Order of two Bloch levels at Γ in a simple cubic lattice with space group Pm3̄n

A particle in the infinite continuum has H = −∇² + V, with

V = 0.8 C₁ + 0.4 C₂ − 0.4 C₃
C₁ = cos(x + y) + cos(x − y) + cyclic
C₂ = cos 2x cos y − cos 2x cos z + cyclic
C₃ = cos(2x + 2y) + cos(2x − 2y) + cyclic

Lengths are in units of a/2π and energies of (2πħ/a)²/2m, for a cube of side a. Reciprocal vectors G = (h, j, l) have integer entries, and |G|² = h² + j² + l².

At Bloch vector k = (0, 0, 0), sector A is even under (x, y, z) → (−x, y, z), and odd under (z + π, y + π, x + π) and (x, −y, z). Sector B is odd under (y + π, x + π, z + π) and (z + π, y + π, −x + π). Bound their lowest levels, E_A and E_B, and Δ = E_B − E_A. “+ cyclic” adds the two images, under x → y → z → x, of all the terms before it in its sum.

Bounds are rounded outwards (lower ones down, upper ones up), and each term in a sum's upper bound is rounded up. Percentages, and bounds on Δ for this V, come from the printed numbers.

Term by term V ≥ −(0.8×6 + 0.4×6 + 0.4×6) = −9.6, and subdividing the cell proves V ≥ v = −4.01.

Sector A has symmetrized waves of kinetic energy 1, 2, 3, …, of which ten are needed.

function | kinetic energy t | mean square
f₁ = sin y | 1 | 1/2
f₂ = cos x sin y − sin y cos z | 2 | 1/2
f₃ = cos x sin y cos z | 3 | 1/8
f₄ = cos 2x sin y + sin y cos 2z | 5 | 1/2
f₅ = cos x sin 2y + sin 2y cos z | 5 | 1/2
f₆ = cos 2x sin y cos z − cos x sin y cos 2z | 6 | 1/4
f₇ = cos 2x sin 2y − sin 2y cos 2z | 8 | 1/2
f₈ = cos 2x sin y cos 2z | 9 | 1/8
f₉ = cos x sin 3y − sin 3y cos z | 10 | 1/2
f₁₀ = cos 2x sin 3y + sin 3y cos 2z | 13 | 1/2

C₁f₁ = 2 f₃ + f₅
C₂f₁ = (1/2) f₂ − f₆ + (1/2) f₇ − (1/2) f₉
C₃f₁ = −f₄ + 2 f₈ + f₁₀
Vf₁ = 0.2 f₂ + 1.6 f₃ + 0.4 f₄ + 0.8 f₅ − 0.4 f₆ + 0.2 f₇ − 0.8 f₈ − 0.2 f₉ − 0.4 f₁₀

So f₁ has energy θ = 1, and squared couplings (after normalization) w₂ = 0.2² = 0.04, w₃ = 1.6²/4 = 0.64, w₄ = 0.4² = 0.16, w₅ = 0.8² = 0.64, w₆ = 0.4²/2 = 0.08, w₇ = 0.2² = 0.04, w₈ = 0.8²/4 = 0.16, w₉ = 0.2² = 0.04 and w₁₀ = 0.4² = 0.16. W = V − v is nonnegative with mean 4.01 in f₁, so Cauchy–Schwarz gives W ≥ |Wf₁⟩⟨Wf₁|/⟨f₁, Wf₁⟩ (Aronszajn). This rank-one term lifts the lowest level of −∇² + v from −3.01 to at least E, for any E between that and the next level, −2.01, at which Σ w/(t + v − E) ≤ 4.01²/(E + 3.01) − 4.01. At E = −2.02 the left side is 0.04/0.01 + 0.64/1.01 + 0.8/3.01 + 0.08/4.01 + 0.04/6.01 + 0.16/7.01 + 0.04/8.01 + 0.16/11.01 ≤ 4.000 + 0.634 + 0.266 + 0.020 + 0.007 + 0.023 + 0.005 + 0.015 = 4.970 and the right is at least 12.232, so E_A ≥ −2.02. V averages 0.2 in f₃, so f₁ + u f₃ has energy (1 + 0.8 u + 0.8 u²)/(1 + 0.25 u²), and u = −0.65 gives E_A ≤ 0.74.

Sector B starts at t = 1, 3, 5, …, of which six are needed.

function | t | mean square
g₁ = cos x + cos y + cos z | 1 | 3/2
g₂ = cos x cos y cos z | 3 | 1/8
g₃ = cos 2x cos y + cos 2x cos z + cyclic | 5 | 3/2
g₄ = cos 2x cos 2y cos z + cyclic | 9 | 3/8
g₅ = cos 3x cos y − cos 3x cos z + cyclic | 10 | 3/2
g₆ = cos 3x cos 2y + cos 3x cos 2z + cyclic | 13 | 3/2

C₁g₁ = 2 g₁ + 6 g₂ + g₃
C₂g₁ = (1/2) g₅
C₃g₁ = g₃ + 2 g₄ + g₆
Vg₁ = 1.6 g₁ + 4.8 g₂ + 0.4 g₃ − 0.8 g₄ + 0.2 g₅ − 0.4 g₆

Here θ = 1 + 1.6 = 2.6, and w₂ = 4.8²/12 = 1.92, w₃ = 0.4² = 0.16, w₄ = 0.8²/4 = 0.16, w₅ = 0.2² = 0.04 and w₆ = 0.4² = 0.16. Now W has mean 5.61, and E = −1.18 lies between −3.01 and −1.01. The sum is 1.92/0.17 + 0.16/2.17 + 0.16/6.17 + 0.04/7.17 + 0.16/10.17 ≤ 11.295 + 0.074 + 0.026 + 0.006 + 0.016 = 11.417, against 5.61²/1.83 − 5.61 ≥ 11.587, so E_B ≥ −1.18. V averages −0.6 in g₂, so g₁ + u g₂ has energy (2.6 + 0.8 u + 0.2 u²)/(1 + (1/12) u²), and u = −3.7 gives E_B ≤ 1.12.

So far −1.92 ≤ Δ ≤ 3.14, which leaves the order open. Now let P project on a sector's n functions of least kinetic energy, listed above or not. Ritz's upper bound ignores the rest. Schur's lower bound keeps the couplings to them, but lowers V to −4.01 among them. Aronszajn's lowers W = V + 4.01 ≥ 0 to WP(PWP)⁻¹PW, and also bounds the second level, which Temple's inequality needs.

sector | n | Ritz (upper) | Schur | Aronszajn | Temple | (upper − best lower)/splitting | time
A | 1 | 1.00 | −2.03 | −2.02 | no bound | 808% | 5 ms
A | 3 | 0.61 | 0.03 | 0.17 | no bound | 118% | 6 ms
A | 7 | 0.516 | 0.420 | 0.424 | −0.220 | 25% | 6 ms
A | 16 | 0.4649 | 0.4579 | 0.4580 | 0.3663 | 1.8% | 6 ms
A | 37 | 0.45965 | 0.45947 | 0.45948 | 0.45462 | 0.045% | 8 ms
A | 83 | 0.45950073 | 0.45950011 | 0.45950011 | 0.45946862 | 0.00017% | 18 ms
B | 1 | 2.60 | −1.50 | −1.18 | no bound | 1011% | 4 ms
B | 3 | 0.99 | 0.74 | 0.76 | 0.39 | 62% | 4 ms
B | 7 | 0.851 | 0.827 | 0.829 | 0.743 | 5.9% | 4 ms
B | 16 | 0.83377 | 0.83328 | 0.83330 | 0.82905 | 0.13% | 5 ms
B | 37 | 0.83334583 | 0.83334489 | 0.83334491 | 0.83332772 | 0.00025% | 8 ms

Hence 0.37384418 ≤ Δ ≤ 0.37384572, and A is lower. Among all the levels at this k (uncertified), E_A is shared by bands 4 to 6 and E_B is band 9.

First-order perturbation theory gives Δ = 1.6. Second order gives 1 − 0.04/1 − 0.64/2 − 0.8/4 − 0.08/5 − 0.04/7 − 0.16/8 − 0.04/9 − 0.16/12 ≈ 0.381 for A, which is provably too low, by about 21% of |Δ|. For B it gives 2.6 − 1.92/2 − 0.16/4 − 0.16/8 − 0.04/9 − 0.16/12 ≈ 1.562, which is provably too high, by about 195% of |Δ|.

With λV in place of V, the two unrounded second-order sums predict Δ ≈ 1.6 λ − 0.4183 λ².

λ | predicted | certified Δ
−1 | −2.02 | [−1.41, −1.40]
0.25 | 0.374 | [0.354, 0.355]
0.5 | 0.695 | [0.533, 0.534]
1 | 1.18 | [0.373, 0.374]
2 | 1.53 | [−0.282, −0.281]
4 | −0.293 | [−1.55, −1.54]

By continuity the two levels cross between λ = 1 and 2.